Proving the ground-state spin of two spin-1 ions joined by a ligand at 80° as the hopping varies

The cluster has six orbitals and eight electrons, with model parameters in eV:
- ions A and B: orbitals d₁ and d₂ at ε = −4.4; U = 4, J = 0.8
- ligand L: orbitals x and y at ε = −6; U = 3, J = 0.6
Each atom has Σ εᵢnᵢ + U Σ nᵢ↑nᵢ↓, plus Kanamori's (U − 5J/2)nᵢnⱼ − 2J Sᵢ·Sⱼ + J(c†ᵢ↑c†ᵢ↓cⱼ↓cⱼ↑ + h.c.) for each pair of its orbitals. The hopping −t Σσ (c†ᵢσ cⱼσ + h.c.) has t = 0.64 for A(d₁)–L(x); t = −0.64 for B(d₁)–L(x); t = 0.77 for A(d₁)–L(y) and B(d₁)–L(y); t = 0.1 for A(d₁)–B(d₁).

Let H(λ) be this Hamiltonian with every hopping multiplied by λ. E(S) is the finite model's lowest energy with eight electrons and total spin S. Which spin is lowest at each point of 1.6 ≤ λ ≤ 2.4?

Lower bounds are rounded down, intervals where the spin is proved are rounded inwards, and those that contain a crossing outwards. Percentages come from the printed intervals.

Values on a grid prove nothing in between, but each E is a minimum of functions linear in λ, and so is concave. It therefore lies above the chord through any two lower bounds, between their points, and below the straight line ⟨H(λ)⟩ of any one trial state, whose slope is that state's hopping energy per unit λ. The lower bounds below come from verified Cholesky factorizations (the numbers of multiplets are 105 for S = 1 and 15 for S = 2; 0.1 s in all), and the lines from the lowest state at each point, rounded upwards.

λ | E(1) ≥ | line above E(1) | E(2) ≥ | line above E(2) | other spins ≥
1.6 | −28.1027 | −25.5171 − 1.6158λ | −28.1238 | −25.5038 − 1.6374λ | −28.0915
2 | −28.7700 | −25.3418 − 1.714λ | −28.7993 | −25.3326 − 1.7333λ | −28.7542
2.2 | −29.1206 | −23.434 − 2.5848λ | −29.1496 | −25.2602 − 1.7678λ | −29.0986
2.4 | −29.6417 | −23.3415 − 2.625λ | −29.5061 | −25.1951 − 1.7961λ | −29.6182

The lines above E(2) from λ = 1.6 and 2 meet at λ ≈ 1.78519, at a height of −28.4269. The nearest rival chord, under E(1), is at −28.4116 there and clears both ends too, so S = 2 on that whole interval. Between λ = 2.2 and 2.4, the chord under E(1) minus the line −25.2602 − 1.7678λ above E(2) goes from 0.02876 to −0.13878, which gives S = 2 from 2.2 up to 2.2343. Between λ = 2.4 and 2.2, the chord under E(2) minus the line −23.3415 − 2.625λ above E(1) goes from 0.1354 to −0.0331, which gives S = 1 from 2.4 down to 2.240. The points were chosen one at a time, each near the middle of a long stretch that was still open. Using every interval's chords and the lines from its two ends, they decide this much:

point added | proved | share of the range left open
1.6 and 2.4 | S = 2 on (1.6, 1.673); S = 1 on (2.368, 2.4) | 87%
2 | S = 2 on (1.6, 2.065); S = 1 on (2.35, 2.4) | 36%
2.2 | S = 2 on (1.6, 2.2343); S = 1 on (2.2362, 2.4) | 0.24%

The quintet and the triplet cross somewhere in 2.2343 ≤ λ ≤ 2.2362. At λ = 2.2 their lines' slopes are −1.7678 and −2.5848, so raising λ favours the triplet.